The one-dimensional soft-Coulomb model of [He–H–H]⁺

Three electrons on a continuous line repel by w(r) = 1/√(r² + 2.25), in atomic units. Fixed nuclei of charges 2, 1 and 1 at x = −2.5, −0.5 and 2.5 attract each with v(x) = −2/√((x + 2.5)² + 2.25) − 1/√((x + 0.5)² + 2.25) − 1/√((x − 2.5)² + 2.25). E is the lowest doublet, and E′ the lowest quartet. Nuclear repulsion is not included.

Bounds, including those on v and orbital energies, are rounded outwards (lower ones down, upper ones up). Gaps come from the printed numbers.

Cutting the line at ±14 with Neumann conditions can only lower E, and v ≥ −0.307 outside. With one, two or three electrons out there, their repulsion dropped and the rest bounded as below, the energy is at least −2.941 − 0.307 = −3.248, −1.716 − 2 × 0.307 = −2.330 or −3 × 0.307 = −0.921. So a lower bound for |x| < 14 holds on the whole line, up to −3.248.

At the nuclei, v(−2.5) = −4/3 − 1/√6.25 − 1/√27.25 = −1.925, v(−0.5) = −2/√6.25 − 2/3 − 1/√11.25 = −1.765 and v(2.5) = −2/√27.25 − 1/√11.25 − 2/3 = −1.348. Inside the cuts, orbitals 1 to 4 have energies of at least −1.716, −1.352, −1.089, −0.837. Dropping w gives E ≥ −2 × 1.716 − 1.352 = −4.784.

A preliminary trial state gives E ≤ −3.64. Bazley's inequality w ≥ P[P(w + c)⁻¹P]⁻¹P − c holds for any projection P and shift c > 0. If P keeps the orbital products with energy under the cutoff −3.64 + 3c, all others stay at or above −3.64, and a finite matrix gives the bound. Projected singly, the pairs in the orbitals (1,1,2), even or odd under exchange, would trade means for harmonic means:
pair | number | ⟨w⟩ | 1/⟨1/(w + 0.05)⟩ − 0.05
(1,1) even | 1 | 0.517 | 0.482
(1,2) odd | 1.5 | 0.403 − 0.065 ≈ 0.338 | 0.308
(1,2) even | 0.5 | 0.403 + 0.065 ≈ 0.468 | 0.415
First order is about −4.784 + 0.517 + 1.5 × 0.338 + 0.5 × 0.468 ≈ −3.526. The cutoff −3.49 keeps 25 doublets and gives −3.648. The best trial state's main configurations in the first eight orbitals have these uncertified weights.
orbitals | energy | in that matrix's lowest state | in the best trial state
(1,1,2) | −2 × 1.716 − 1.352 = −4.784 | 0.7134 | 0.7087
(1,1,3) | −2 × 1.716 − 1.089 = −4.521 | 0.1788 | 0.1777
(1,1,4) | −2 × 1.716 − 0.837 = −4.269 | 0.0564 | 0.0582
(1,2,3) | −1.716 − 1.352 − 1.089 = −4.157 | 0.0403 | 0.0420
(1,2,4) | −1.716 − 1.352 − 0.837 = −3.905 | 0.0024 | 0.0030
(2,2,3) | −2 × 1.352 − 1.089 = −3.793 | 0.0015 | 0.0021
(1,2,2) | −1.716 − 2 × 1.352 = −4.420 | 0.0030 | 0.0020
all others | – | 0.0042 | 0.0063

Rayleigh–Ritz with walls at ±14 gives upper bounds, and gaps are relative to w's effect, 1.14.
c | cutoff | Neumann states | lower | upper | gap | time
0.05 | −3.49 | 25 | −3.6472 | −3.6399 | 0.64% | 80 ms
0.2 | −3.04 | 62 | −3.6436 | −3.6406 | 0.26% | 90 ms
0.5 | −2.14 | 241 | −3.64208 | −3.64156 | 0.046% | 0.19 s
1 | −0.64 | 1050 | −3.641771 | −3.641693 | 0.0068% | 1.0 s
So −3.641771 ≤ E ≤ −3.641693. Removing electrons in turn (the least spin is lowest, by Lieb–Mattis) leaves [He–H–H]²⁺ in [−2.94051, −2.94050], costing 0.701183 to 0.701271, then [He–H–H]³⁺ in [−1.71596, −1.71595], costing 1.22454 to 1.22456.

The same method encloses the other state.
state | bound without w (inside the cuts) | main orbitals and weight | lower | upper | minus E
lowest quartet | −4.157 | (1,2,3), 88% | −3.290916 | −3.290894 | [0.350777, 0.350877]

Moving the three nuclei gives:
spacings | nuclear repulsion | that plus E | E′ − E
1, 2 | 2w(1) + w(2) + 2w(3) = 2.1057 | [−1.96036, −1.96000] | [0.53582, 0.53635]
1.5, 2.5 | 2w(1.5) + w(2.5) + 2w(4) = 1.7540 | [−2.09206, −2.09178] | [0.43504, 0.43545]
2, 3 | 2w(2) + w(3) + 2w(5) = 1.4812729 | [−2.160499, −2.160420] | [0.350777, 0.350877]
2.5, 3.5 | 2w(2.5) + w(3.5) + 2w(6) = 1.2720 | [−2.18619, −2.18599] | [0.28215, 0.28243]
3.5, 4.5 | 2w(3.5) + w(4.5) + 2w(8) = 0.9818 | [−2.17318, −2.17281] | [0.18481, 0.18531]
So along this path the total has a local minimum between (2, 3) and (3.5, 4.5).